Concavity in a coupling for hard-core bosons on a graph of six sites and eleven bonds

The bonds ⟨ij⟩ are 1–2, 1–3, 1–4, 2–4, 2–5, 3–4, 3–5, 3–6, 4–5, 4–6, 5–6. N bosons, at most one to a site, have H = Σ [V nᵢnⱼ − t(bᵢ†bⱼ + bⱼ†bᵢ)]. Bound the lowest eigenvalue E(V) over the whole range given, and at its midpoint the ground-state mean O of dH/dV, which is Σ nᵢnⱼ.
  (a) N = 4; t = 1 on 1–3, 2–5, 3–5, 4–6 and 2 elsewhere; −2 ≤ V ≤ 4
  (b) N = 4; t = 2 on 3–4, 3–6, 4–5, 5–6 and 1 elsewhere; 0 ≤ V ≤ 4
  (c) N = 4; t = 1 on 1–4, 2–4, 3 on 1–3, 2–5, 4–6 and 2 elsewhere; 6 ≤ V ≤ 10

Bounds are rounded outwards (lower ones down, upper ones up). Percentages come from the rounded numbers as printed.

(a) No off-diagonal element is positive, so by Perron–Frobenius some ground state is nonnegative and has every symmetry. Up to the site permutation (1 2)(3 5), the amplitudes (with their weights) are ψ₁ on 111100 (2), ψ₂ on 111010 (1), ψ₃ on 111001 (2), ψ₄ on 110101 (1), ψ₅ on 101110 (2), ψ₆ on 101101 (2), ψ₇ on 101011 (2), ψ₈ on 100111 (2), ψ₉ on 001111 (1). The weight w counts the configurations that share an amplitude. H is symmetric for the squared norm Σ wψ², and ⟨H⟩ = Σ wψ(Hψ)/Σ wψ². On the amplitudes, H acts as
  (Hψ)₁ = (−1 + 5V)ψ₁ − 2ψ₂ − ψ₃ − 2ψ₄ − ψ₅
  (Hψ)₂ = −4ψ₁ + 4Vψ₂ − 4ψ₃ − 4ψ₅
  (Hψ)₃ = −ψ₁ − 2ψ₂ + (−1 + 3V)ψ₃ − 2ψ₄ − 2ψ₆ − ψ₇ − 2ψ₈
  (Hψ)₄ = −4ψ₁ − 4ψ₃ + 4Vψ₄ − 2ψ₈
  (Hψ)₅ = −ψ₁ − 2ψ₂ + (−2 + 5V)ψ₅ − 2ψ₆ − ψ₇ − 2ψ₈
  (Hψ)₆ = −2ψ₃ − 2ψ₅ + 5Vψ₆ − 2ψ₇ − 3ψ₈
  (Hψ)₇ = −ψ₃ − ψ₅ − 2ψ₆ + (−2 + 4V)ψ₇ − 2ψ₈ − 2ψ₉
  (Hψ)₈ = −2ψ₃ − ψ₄ − 2ψ₅ − 3ψ₆ − 2ψ₇ + 4Vψ₈ − ψ₉
  (Hψ)₉ = −4ψ₇ − 2ψ₈ + 6Vψ₉

For any positive ψ, the lowest level is a weighted average of the entry-by-entry ratios Hψ/ψ, as the overlap of ψ with that nonnegative ground state shows. So the least ratio is a lower bound (Barta). Barta's bound at the two ends:
  at V = −2, ψ = (32, 44, 34, 33, 50, 43, 38, 42, 36) gives Hψ = (−590, −816, −632, −612, −928, −800, −706, −778, −668) and E ≥ −800/43 ≥ −18.61
  at V = 4, ψ = (11, 24, 37, 23, 12, 14, 16, 20, 6) gives Hψ = (66, 144, 218, 136, 73, 90, 95, 119, 40) and E ≥ 218/37 ≥ 5.89
A minimum of linear functions is concave, so in between E lies above the chord through these bounds: E ≥ −10.444 + 4.083V, with its left end kept and its slope rounded down.

The trial state (7, 12, 13, 10, 9, 9, 9, 11, 5) gives
  E ≤ [−1022 − 1392 − 2938 − 1020 − 1764 − 1710 − 1620 − 2288 − 290 + (490 + 576 + 1014 + 400 + 810 + 810 + 648 + 968 + 150)V]/(98 + 144 + 338 + 100 + 162 + 162 + 162 + 242 + 25) = (−14044 + 5866V)/1433,
so −6.361 ≤ E(1) ≤ −5.7. The midpoint's ground state is a trial state at both ends, so E(midpoint ± s) ≤ E(midpoint) ± sO. Thus (5.89 + 5.7)/3 ≤ O ≤ (−5.7 + 18.61)/3, or 3.863 ≤ O ≤ 4.304. Numerically (uncertified) E(1) ≈ −5.711 and O ≈ 4.091, so the range is 11% of |O|.

(b) Now
  (Hψ)₁ = (−1 + 5V)ψ₁ − 2ψ₂ − ψ₃ − 2ψ₄ − ψ₅
  (Hψ)₂ = −4ψ₁ + 4Vψ₂ − 4ψ₃ − 2ψ₅
  (Hψ)₃ = −ψ₁ − 2ψ₂ + (−1 + 3V)ψ₃ − 2ψ₄ − ψ₆ − ψ₇ − ψ₈
  (Hψ)₄ = −4ψ₁ − 4ψ₃ + 4Vψ₄ − 2ψ₈
  (Hψ)₅ = −ψ₁ − ψ₂ + (−1 + 5V)ψ₅ − 2ψ₆ − ψ₇ − 2ψ₈
  (Hψ)₆ = −ψ₃ − 2ψ₅ + 5Vψ₆ − 2ψ₇ − 2ψ₈
  (Hψ)₇ = −ψ₃ − ψ₅ − 2ψ₆ + (−1 + 4V)ψ₇ − 2ψ₈ − ψ₉
  (Hψ)₈ = −ψ₃ − ψ₄ − 2ψ₅ − 2ψ₆ − 2ψ₇ + 4Vψ₈ − ψ₉
  (Hψ)₉ = −2ψ₇ − 2ψ₈ + 6Vψ₉

Barta's bound at the two ends:
  at V = 0, ψ = (42, 54, 51, 55, 39, 35, 36, 42, 19) gives Hψ = (−350, −450, −424, −456, −325, −285, −299, −345, −156) and E ≥ −25/3 ≥ −8.34
  at V = 4, ψ = (19, 37, 57, 39, 12, 13, 18, 21, 5) gives Hψ = (140, 264, 404, 278, 86, 101, 128, 149, 42) and E ≥ 404/57 ≥ 7.08
The chord gives E ≥ −8.34 + 3.855V.

The trial state (7, 11, 13, 11, 5, 5, 6, 7, 2) gives
  E ≤ [−966 − 990 − 2132 − 1034 − 530 − 490 − 600 − 812 − 52 + (490 + 484 + 1014 + 484 + 250 + 250 + 288 + 392 + 24)V]/(98 + 121 + 338 + 121 + 50 + 50 + 72 + 98 + 4) = (−7606 + 3676V)/952,
so −0.630 ≤ E(2) ≤ −0.26. The ends then give (7.08 + 0.26)/2 ≤ O ≤ (−0.26 + 8.34)/2, or 3.670 ≤ O ≤ 4.040. Numerically E(2) ≈ −0.271 and O ≈ 3.850, so the range is 9.6% of |O|.

(c) Now
  (Hψ)₁ = (−2 + 5V)ψ₁ − 2ψ₂ − 3ψ₃ − 2ψ₄ − 3ψ₅
  (Hψ)₂ = −4ψ₁ + 4Vψ₂ − 4ψ₃ − 2ψ₅
  (Hψ)₃ = −3ψ₁ − 2ψ₂ + (−2 + 3V)ψ₃ − 2ψ₄ − ψ₆ − 3ψ₇ − ψ₈
  (Hψ)₄ = −4ψ₁ − 4ψ₃ + 4Vψ₄ − 6ψ₈
  (Hψ)₅ = −3ψ₁ − ψ₂ + (−2 + 5V)ψ₅ − 2ψ₆ − 3ψ₇ − 2ψ₈
  (Hψ)₆ = −ψ₃ − 2ψ₅ + 5Vψ₆ − 2ψ₇ − 4ψ₈
  (Hψ)₇ = −3ψ₃ − 3ψ₅ − 2ψ₆ + (−2 + 4V)ψ₇ − 2ψ₈ − ψ₉
  (Hψ)₈ = −ψ₃ − 3ψ₄ − 2ψ₅ − 4ψ₆ − 2ψ₇ + 4Vψ₈ − 3ψ₉
  (Hψ)₉ = −2ψ₇ − 6ψ₈ + 6Vψ₉

Barta's bound at the two ends:
  at V = 6, ψ = (14, 19, 41, 25, 10, 9, 19, 18, 6) gives Hψ = (151, 216, 442, 272, 108, 99, 205, 204, 70) and E ≥ 442/41 ≥ 10.78
  at V = 10, ψ = (10, 16, 48, 20, 6, 6, 15, 12, 3) gives Hψ = (246, 396, 1179, 496, 161, 162, 369, 297, 78) and E ≥ 393/16 ≥ 24.56
The chord gives E ≥ −9.89 + 3.445V.

The trial state (3, 5, 13, 6, 2, 2, 5, 4, 1) gives
  E ≤ [−438 − 340 − 2028 − 528 − 180 − 172 − 680 − 448 − 34 + (90 + 100 + 1014 + 144 + 40 + 40 + 200 + 128 + 6)V]/(18 + 25 + 338 + 36 + 8 + 8 + 50 + 32 + 1) = (−4848 + 1762V)/516,
so 17.670 ≤ E(8) ≤ 17.93. The ends then give (24.56 − 17.93)/2 ≤ O ≤ (17.93 − 10.78)/2, or 3.315 ≤ O ≤ 3.575. Numerically E(8) ≈ 17.907 and O ≈ 3.432, so the range is 7.6% of |O|.